Glauber dynamics of the Ising ferromagnet in a field on the anisotropic honeycomb lattice

Every site of the anisotropic honeycomb lattice (each site has 2 zigzag bonds and 1 vertical bond) has a spin + or −. A configuration's weight has a factor 4 per zigzag bond with equal spins, 6/5 per vertical bond with equal spins and 2 per +. At rate 1 each site is redrawn given the rest. Bound the generator's least nonzero decay rate Δ, for all large periodic systems whose sides are multiples of 6 cells.

All bounds and ranges are rounded outwards (lower limits down, upper ones up). The percentage width comes from the printed bounds.

Dobrushin's bound. A one-site difference between two coupled copies heals at rate 1. It spreads to a neighbour no faster than its influence, the total variation by which it changes that neighbour's law. So Δ ≥ 1 − Σ influence. Throughout, outside neighbours are treated as independent, even if shared or adjacent, which only adds cases. A site's law, as one neighbour (the partner) changes, with one row for each value of its odds:
other neighbours | odds +:− without the partner | P(+) if the partner is +, − | influence
zigzag bond:
zigzag +, vertical + | 48:5 | 192/197, 12/17 | 900/3349
zigzag +, vertical − | 20:3 | 80/83, 5/8 | 225/664
zigzag −, vertical + | 3:5 | 12/17, 3/23 | 225/391
zigzag −, vertical − | 5:12 | 5/8, 5/53 | 225/424
vertical bond:
zigzag ++ | 32:1 | 192/197, 80/83 | 176/16351
zigzag +− | 2:1 | 12/17, 5/8 | 11/136
zigzag −− | 1:8 | 3/23, 5/53 | 44/1219
Here 1 − (2·225/391 + 1·11/136) is about −0.23, so it fails.

Pairs. Minus the generator is a sum H of projectors hₓ = 1 − (conditional average over site x), which commute unless adjacent, so H² ≥ H + Σ{h,h′} over bonds. Also {h,h′} ≥ −c(h + h′), with c the two sites' maximal correlation given the rest. The largest distinct values:
bond | their odds without each other | joint weights | c²
zigzag | 3:5, 3:5 | [[36,15], [15,100]] | 3375²/(51·115·51·115) = 50625/152881
vertical | 2:1, 2:1 | [[12,5], [5,3]] | 11²/(17·8·17·8) = 121/18496
So the largest c on each bond equals the largest influence, and this gains nothing on Dobrushin.

The coefficient of h may depend on the other sites, which h leaves alone. An exact check shows {h,h′} + ah + a′h′ ≥ 0 with these a, listed by the site's odds without its partner, for partner +, −:
zigzag bond: 48:5 → 0.487, 0.187; 20:3 → 0.484, 0.25; 3:5 → 0.711, 0.481; 5:12 → 0.667, 0.45
vertical bond: 32:1 → 0.011, 0.017; 2:1 → 0.088, 0.068; 1:8 → 0.023, 0.086
Over its bonds, a site's a add up to 2·0.487 + 0.011 = 0.985 amid zigzag ++, vertical +; 2·0.484 + 0.017 = 0.985 amid zigzag ++, vertical −; 0.187 + 0.711 + 0.088 = 0.986 amid zigzag +−, vertical +; 0.25 + 0.667 + 0.068 = 0.985 amid zigzag +−, vertical −; 2·0.481 + 0.023 = 0.985 amid zigzag −−, vertical +; 2·0.45 + 0.086 = 0.986 amid zigzag −−, vertical −. The largest possible sum is 0.986, so Δ ≥ 0.014.

Clusters. A semidefinite program shares the products in H² among the bonds and the connected sets of k sites, so that each set's Σb{h,h′} + Σah is ≥ 0 for every boundary. Then Δ ≥ 1 − Σa, summed over the sets that contain a site.
k | shapes | boundary cases | Δ ≥ (each a constant) | Δ ≥ (each a depends on the neighbours) | unknowns in the latter | seconds
2 | 2 | 16 | fails (≈ −0.23) | 0.0157 | 14 | 0.02
3 | 2 | 60 | fails (≈ −0.081) | 0.0963 | 55 | 0.1
4 | 5 | 187 | 0.00356 | 0.134 | 132 | 1
5 | 8 | 698 | 0.0404 | 0.168 | 345 | 31
Without the positive products of non-neighbours, k = 5 gives 0.0391.

Upper bound. Δ ≤ ⟨H²⟩/⟨H⟩ for any test function. Take Σεₓuₓ, with u = 1, −1 on +, − and ε of one sign. With dₓ = hₓuₓ, the ratio is 1 + 2Σ_bonds Re(ε*ε′)⟨dd′⟩/Σ_sites |ε|²⟨d²⟩. Each average lies between its extremes over all boundary conditions of a surrounding patch:
patch | ⟨d²⟩ | ⟨dd′⟩ zigzag | ⟨dd′⟩ vertical | Δ ≤
6 sites (0.01 s) | 0.16 to 0.507 | −0.225 to −0.047 | −0.0221 to −0.0024 | 0.810
10 sites (0.02 s) | 0.17 to 0.426 | −0.197 to −0.051 | −0.0186 to −0.0028 | 0.754
14 sites (0.03 s) | 0.175 to 0.352 | −0.145 to −0.054 | −0.0152 to −0.003 | 0.685
20 sites (0.5 s) | 0.179 to 0.285 | −0.113 to −0.055 | −0.00971 to −0.00329 | 0.603
Per cell, the last is 1 + (−4·0.055 − 2·0.00329)/(2·0.285). So 0.168 ≤ Δ ≤ 0.603, a width of 72% of the upper bound.